Ground-state positivity for the transverse-field Ising model on an open chain of five sites

Each site has a spin ½ with Pauli matrices X, Y, Z, and a string is a product of these. Without a trial state, bound ⟨O⟩ from below in every ground state, for
  (a) H = −Z₁Z₂ − Z₂Z₃ − Z₃Z₄ − Z₄Z₅ − 4X₁ − X₂ − X₃ − X₄ − 4X₅
    O = X₂
  (b) H = 3Z₁Z₂ + 3Z₂Z₃ + 3Z₃Z₄ + 3Z₄Z₅ − X₁ − X₂ − X₃ − X₄ − X₅
    O = X₁
  (c) H = Z₁Z₂ + Z₂Z₃ + Z₃Z₄ + Z₄Z₅ − 5X₁ − 2X₂ − 2X₃ − 2X₄ − 5X₅
    O = X₂
  (d) H = Z₁Z₂ + Z₂Z₃ + Z₃Z₄ + Z₄Z₅ − X₁ − X₂ − X₃ − X₄ − X₅
    O = X₄

Lower bounds are rounded down. Percentages come from the rounded numbers as printed.

(a) No operator A can lower a ground state's energy E₀, so ⟨A†[H, A]⟩ = ⟨A†(H − E₀)A⟩ ≥ 0. Write Re for the Hermitian part. Squares have nonnegative means in any state. Take
  A₁ = 2Z₂ − iY₂
    [H, A₁] = 2Z₁X₂ + 2X₂Z₃ + 4iY₂ − 2Z₂
    Re(A₁†[H, A₁]) = −8 + 2Z₁Z₂ + 2Z₂Z₃ + 10X₂
  A₂ = 9Z₂ − 4iY₂ − 4Z₁ − 4Z₃
    A₂†A₂ = 129 − 72X₂ − 72Z₁Z₂ − 72Z₂Z₃ + 32Z₁Z₃
Let W = 36Re(A₁†[H, A₁]) + A₂†A₂, and compare it with O term by term:
operator | coefficient in W | in 288·O
X₂ | 36·10 − 72 = 288 | 288
Z₁Z₂ | 36·2 − 72 = 0 | 0
Z₂Z₃ | 36·2 − 72 = 0 | 0
Z₁Z₃ | 32 | 0
1 | 36·(−8) + 129 = −159 | 0
So 288·O = W + 159 − 32Z₁Z₃. As ⟨W⟩ ≥ 0 and no string's mean exceeds 1 in size, ⟨O⟩ ≥ (159 − 32)/288 = 127/288 ≥ 0.4409.

Numerically (uncertified) the mean is 0.851, of which the bound proves 52%.

(b) Take
  A₁ = Y₁ + 3iZ₁
    [H, A₁] = −6iX₁Z₂ − 2iZ₁ − 6Y₁
    Re(A₁†[H, A₁]) = −12 − 6Z₁Z₂ + 20X₁
Let W = Re(A₁†[H, A₁]):
operator | in W | in 20·O
X₁ | 20 | 20
Z₁Z₂ | −6 | 0
1 | −12 | 0
So 20·O = W + 12 + 6Z₁Z₂. Thus ⟨O⟩ ≥ (12 − 6)/20 = 3/10 = 0.3.

Numerically the mean is 0.338, of which the bound proves 89%.

(c) Take
  A₁ = 4Z₂ − 3iY₂
    [H, A₁] = −6Z₁X₂ − 6X₂Z₃ + 16iY₂ − 12Z₂
    Re(A₁†[H, A₁]) = −96 − 18Z₁Z₂ − 18Z₂Z₃ + 100X₂
  A₂ = 3Y₂ + 2iZ₂ + iZ₁X₂ + iX₂Z₃
    A₂†A₂ = 15 − 12X₂ + 6Z₁Z₂ + 6Z₂Z₃ + 2Z₁Z₃
Let W = Re(A₁†[H, A₁]) + 3A₂†A₂:
operator | in W | in 64·O
X₂ | 100 + 3·(−12) = 64 | 64
Z₁Z₂ | −18 + 3·6 = 0 | 0
Z₂Z₃ | −18 + 3·6 = 0 | 0
Z₁Z₃ | 3·2 = 6 | 0
1 | −96 + 3·15 = −51 | 0
So 64·O = W + 51 − 6Z₁Z₃. Thus ⟨O⟩ ≥ (51 − 6)/64 = 45/64 ≥ 0.7031.

Numerically the mean is 0.958, of which the bound proves 73%.

(d) Take
  A₁ = 2Z₄ − iY₄
    [H, A₁] = −2Z₃X₄ − 2X₄Z₅ + 4iY₄ − 2Z₄
    Re(A₁†[H, A₁]) = −8 − 2Z₃Z₄ − 2Z₄Z₅ + 10X₄
  A₂ = 9Y₄ + 4iZ₄ + 4iZ₃X₄ + 4iX₄Z₅
    A₂†A₂ = 129 − 72X₄ + 72Z₃Z₄ + 72Z₄Z₅ + 32Z₃Z₅
Let W = 36Re(A₁†[H, A₁]) + A₂†A₂:
operator | in W | in 288·O
X₄ | 36·10 − 72 = 288 | 288
Z₃Z₄ | 36·(−2) + 72 = 0 | 0
Z₄Z₅ | 36·(−2) + 72 = 0 | 0
Z₃Z₅ | 32 | 0
1 | 36·(−8) + 129 = −159 | 0
So 288·O = W + 159 − 32Z₃Z₅. Thus ⟨O⟩ ≥ (159 − 32)/288 = 127/288 ≥ 0.4409.

Numerically the mean is 0.747, of which the bound proves 59%.